Moment hierarchy for the spin-1/2 Heisenberg model on an eight-coordinated trigonal net, J = (−0.4, 1, 0.4)

Spins 1/2 sit on an infinite eight-coordinated trigonal net. Its 3D cell has three sites (A1 to A3), and A1(0,0,1) is A1 shifted by (0,0,1) cells. Each cell's twelve bonds form three symmetry classes:
class 1, J₁ = −0.4: A1–A1(0,0,1), A2–A2(0,0,1), A3–A3(0,0,1) (making chains)
class 2, J₂ = 1: A1–A2(1,1,0), A1–A3, A2–A3(−1,−1,0) (making triangles)
class 3, J₃ = 0.4: A1–A2, A1–A2(1,0,−1), A1–A3(1,0,1), A1–A3(0,−1,−1), A2–A3, A2–A3(0,−1,1) (making separate nets)
H = Σ J Sᵢ·Sⱼ counts each bond once, with ħ = 1. Bound the ground-state energy per site, e.

Bounds and proved ranges are rounded outwards (lower ends down, upper ends up), and a tiny safety margin can shift even round values. Gaps and percentages come from the printed numbers.

Let c₁, c₂, c₃ be the means of ⟨S·S⟩ over each class. Then e = −0.4 c₁ + c₂ + 0.8 c₃. Adding angular momenta shows −c₁ ≥ −1/4 on a bond, c₂ + 2c₃ ≥ −3/4 on a triangle (A1, A2, A3) and 3c₂ ≥ −3/4 on a triangle (A1, A3, A2(1,1,0)). Multiplying by 0.4, 0.4 and 0.2 and summing gives e ≥ −0.5500.

Any state bounds e from above. These repeat a unit along the given cell vectors, perhaps with commuting or disjoint gates on top, so that interval arithmetic can evaluate them on the infinite lattice.
optimized unit | repeated by | e ≤
three unentangled spins | (1,0,0) (0,1,0) (0,0,1) | −0.325 + 10⁻⁶
three spins with 12 commuting gates exp(−iθSᶻSᶻ), one a bond, in local axes | (1,0,0) (0,1,0) (0,0,1) | −0.3959
one 12-site cluster | (1,2,1) (1,0,0) (0,0,2) | −0.3893
one 12-site cluster joined by three 4-site gates | (1,1,2) (1,0,0) (0,1,−2) | −0.3967

The matrix ⟨P†Q⟩ over any list of operators is positive semidefinite in every state. A ground state averaged over symmetries keeps its energy, so entries can be equated under translations and 6 point operations, and many vanish or coincide by spin symmetries and time reversal. Optimizing over the remaining entries, or moments, is a semidefinite program, whose dual certificate is verified in interval arithmetic. The list is centred on A1, with 1 included, and reach is the sum of an operator's sites' distances from the centre, in bonds. For example, with A1, A1(0,0,1), A3 as sites 0 to 2, the matrix's real part, summed over components, includes
P \ Q | S₀ | S₁ | S₂ | iS₀×S₁ | iS₀×S₂
S₀ | 3/4 | c₁ | c₂ | −c₁ | −c₂
S₁ | c₁ | 3/4 | ⟨S₁·S₂⟩ | c₁ | 0
S₂ | c₂ | ⟨S₁·S₂⟩ | 3/4 | 0 | c₂
iS₀×S₁ | −c₁ | c₁ | 0 | 3/8 − (1/2)c₁ | (1/2)⟨S₁·S₂⟩
iS₀×S₂ | −c₂ | 0 | c₂ | (1/2)⟨S₁·S₂⟩ | 3/8 − (1/2)c₂

rung | operators added (how many) | moments | e ≥ | relative gap to −0.3967 | uncertified c₁, c₂, c₃ | seconds
1 | Sᵢ to reach 1 (9) | 13 | −0.9751 | 146% | 0.75, −0.38, −0.38 | <0.1
2 | Sᵢ to reach 2 (43) | 77 | −0.9751 | 146% | 0.75, −0.38, −0.38 | <0.1
3 | Sᵢ·Sⱼ on bonds to reach 2 (12) | 93 | −0.5501 | 39% | 0.25, −0.25, −0.25 | <0.1
4 | Sᵢ×Sⱼ on bonds to reach 2 (12) | 120 | −0.4871 | 23% | 0.22, −0.25, −0.19 | <0.1
5 | rank-2 SᵢSⱼ on bonds to reach 2 (12) | 120 | −0.4853 | 22% | 0.22, −0.25, −0.19 | <0.1
6 | products of spins two steps apart to reach 2 (174) | 1396 | −0.4663 | 18% | 0.19, −0.24, −0.18 | 2
7 | three-spin products to reach 2 (112) | 1396 | −0.4607 | 16% | 0.19, −0.23, −0.18 | 3
8 | Sᵢ·Sⱼ on bonds to reach 4 (95) | 3127 | −0.4547 | 15% | 0.20, −0.23, −0.18 | 11
Rank 2 is the symmetric traceless part of the tensor product, and pairs two steps apart get all three products. Three-spin products live on connected triples, as Sᵢ(Sⱼ·Sₖ) and Sᵢ·(Sⱼ×Sₖ). The levels of a bond require −c₁ ≥ −0.25, but rungs 1 and 2 have −0.75 and −0.75. Rung 3 has −0.25.

Starting from rung 7's −0.4607, each group of operators is either dropped or extended by one shell:
operators | e ≥ if dropped | next reach (how many) | moments | e ≥ if extended
Sᵢ | −0.4618 | not run | – | –
Sᵢ·Sⱼ on bonds | −0.4607 | 3 (60) | 2379 | −0.4559
Sᵢ×Sⱼ on bonds | −0.4610 | not run | – | –
rank-2 SᵢSⱼ on bonds | −0.4607 | not run | – | –
products of spins two steps apart | −0.4712 | not run | – | –
three-spin products | −0.4663 | not run | – | –
Dropping products of spins two steps apart costs most, 0.0105 or 16% of that rung's gap. Adding Sᵢ·Sⱼ on bonds gained 0.425 at first, but none of that is lost by dropping them now.

Rung 8 raises the −0.5500 worked out above to −0.4547, with a separate certificate that isn't printed. So −0.4547 ≤ e ≤ −0.3967, which is 0.0717 to 0.1297 below the unentangled state's −0.325. Diagonalizing 18 sites with periods (1,1,−2) (1,0,2) (0,1,2) gives an uncertified −0.4450. Minimizing and maximizing a mean under rung 7 and e ≤ −0.3967 bounds it too.
symmetry-averaged mean | rung 8, uncertified | best trial state | proved range
c₁ | 0.195 | 0.191 | ≥ −0.006
c₂ | −0.234 | −0.214 | −0.251 to −0.119
c₃ | −0.179 | −0.133 | −0.257 to −0.076
S·S on A1–A2(1,0,0) (2 steps) | −0.114 | not run | −0.209 to 0.094
S·S on A1–A3(0,0,1) (2 steps) | −0.116 | not run | −0.200 to 0.046
S·S on A1–A1(1,0,0) (3 steps) | 0.233 | not run | ≥ −0.423
S·S on A1–A1(0,1,0) (3 steps) | 0.228 | not run | not run

At other values of J₃, rung 7 and a state with commuting gates, its repeating unit and angles chosen afresh for each row, give these bounds, beside the rung's uncertified means:
J₃ | e ≥ | e ≤ | relative gap | c₁ | c₂ | c₃ | S·S on A1–A2(1,0,0)
−0.2 | −0.3740 | −0.3250 | 15% | 0.22 | −0.24 | 0.11 | 0.11
0 | −0.3358 | −0.3064 | 9.6% | 0.22 | −0.25 | 0.00 | 0.00
0.2 | −0.3902 | −0.3462 | 13% | 0.21 | −0.24 | −0.17 | −0.11
0.6 | −0.5370 | −0.4529 | 19% | 0.19 | −0.23 | −0.20 | −0.11
0.8 | −0.6190 | −0.5151 | 20% | 0.18 | −0.21 | −0.21 | −0.10
1.2 | −0.8066 | −0.6493 | 24% | 0.15 | −0.13 | −0.26 | −0.10